Ten quantum particles joined as a ring of ten: bounds from springs

Ten distinguishable particles of mass 1, except that number 10 has mass 10, move in the three-dimensional continuum at zero total momentum. They are bonded along 1–2, 1–10, 2–3, 3–4, 4–5, 5–6, 6–7, 7–8, 8–9, 9–10, and H = Σpᵢ²/2mᵢ + Σ_bonds v(r), with ħ = 1. Bound the ground-state energy E for v = −1/√r and v = r⁶.

Bounds are rounded outwards (lower ones down, upper ones up), and the constants in their formulas in the safe direction. Percentages come from the printed numbers.

If the kinetic energy is at least Σap², with each p conjugate to its bond, then E is at least the sum of the lowest levels e(a) of ap² + v. The naive split divides each particle's 1/2m equally among its bonds. Any springs kr²/2 on the bonds give a split that wastes nothing: if their ground state has ⟨r²⟩ = (3/2)D on a bond, then a = kD²/2 and p = Σₗ⟨rₗ·r⟩pₗ/⟨r²⟩ (optimized Hall–Post). In the tables D, a and e are rounded down in turn, and sums count each bond of a row. For k = 1 the normal modes' z = ω² solve (z² − 3z + 1)(z² − 5z + 5)(5z⁵ − 51z⁴ + 184z³ − 277z² + 155z − 19) = 0, and are 0.167, 0.382, 0.892, 1.38, 2.04, 2.62, 3.19, 3.62, 3.90, so Σω = ΣD ≈ 11.86.
bonds | naive a | D | a
1–2, 8–9 | 1/4 + 1/4 = 1/2 | 1.24011 | 0.76893
1–10, 9–10 | 1/4 + 1/40 = 11/40 | 0.90814 | 0.41235
2–3, 7–8 | 1/4 + 1/4 = 1/2 | 1.25740 | 0.79052
3–4, 6–7 | 1/4 + 1/4 = 1/2 | 1.26142 | 0.79559
4–5, 5–6 | 1/4 + 1/4 = 1/2 | 1.26262 | 0.79710

For v = −1/√r, scaling gives e(a) ≥ −0.438042/a^(1/3). The best springs obey k ∝ 1/D^(5/4), solved by iteration (0.1 s) and rounded.
bond | naive e | e at k = 1 | tuned k | D | a | e
1–2 (×2) | −0.5519 | −0.4782 | 0.48 | 1.7346 | 0.7221 | −0.4883
1–10 (×2) | −0.6737 | −0.5886 | 1 | 0.9613 | 0.4620 | −0.5667
2–3 (×2) | −0.5519 | −0.4738 | 0.42 | 1.9176 | 0.7722 | −0.4775
3–4 (×2) | −0.5519 | −0.4728 | 0.41 | 1.9589 | 0.7866 | −0.4746
4–5 (×2) | −0.5519 | −0.4725 | 0.41 | 1.9649 | 0.7914 | −0.4736
Summing over bonds gives E ≥ −5.7626 (naive), −4.9718 (k = 1) and −4.9614 (tuned k). Parabolas α + 0.0465 kr²/2 that touch v lie above it, so envelope theory gives Σα + (3/2)Σω ≤ −6.8056 + 12.6247 × √0.0465, and E ≤ −4.0832. A Gaussian with variances sD has ⟨H⟩ ≤ 3.1562/s − 7.6043/s^(1/4), so E ≤ −4.8165 at s = 1.97. Write it as exp(−ρ²/4s). Any function of this hyperradius ρ sees at most −0.46759∇² − 17.130/√ρ in 27 dimensions, the operator that reproduces those terms, so E ≤ −4.8338.
Thus −4.9614 ≤ E ≤ −4.8338. Relative to the best upper bound, the three splits fall short by 19%, 2.9% and 2.6%, and the envelope misses by 16%. Tuning the springs closes 8% of the gap left at k = 1.

For v = r⁶, scaling gives e(a) ≥ 4.33859 a^(3/4). The best springs obey k ∝ D², solved by iteration (0.1 s) and rounded.
bond | naive e | e at k = 1 | tuned k | D | a | e
1–2 (×2) | 2.579 | 3.5625 | 1 | 1.26148 | 0.79566 | 3.6550
1–10 (×2) | 1.647 | 2.2325 | 0.69 | 1.05361 | 0.38298 | 2.1121
2–3 (×2) | 2.579 | 3.6373 | 1 | 1.26197 | 0.79628 | 3.6571
3–4 (×2) | 2.579 | 3.6548 | 1 | 1.26372 | 0.79849 | 3.6648
4–5 (×2) | 2.579 | 3.6600 | 1 | 1.26438 | 0.79932 | 3.6676
Summing over bonds gives E ≥ 23.926 (naive), 33.4942 (k = 1) and 33.5132 (tuned k). Parabolas α + 4.64 kr²/2 that touch v lie below it, so envelope theory gives Σα + (3/2)Σω ≥ −12.441 + 17.335 × √4.64, and E ≥ 24.899. A Gaussian with variances sD has ⟨H⟩ ≤ 4.3340/s + 1937.6 s³, so E ≤ 34.971 at s = 0.165. Functions of its hyperradius see at most −0.64208∇² + 0.079826 ρ⁶ in 27 dimensions, so E ≤ 34.674.
Thus 33.5132 ≤ E ≤ 34.674. Relative to the best upper bound, the three splits fall short by 31%, 3.4% and 3.3%, and the envelope misses by 28%. Tuning the springs closes 2% of the gap left at k = 1.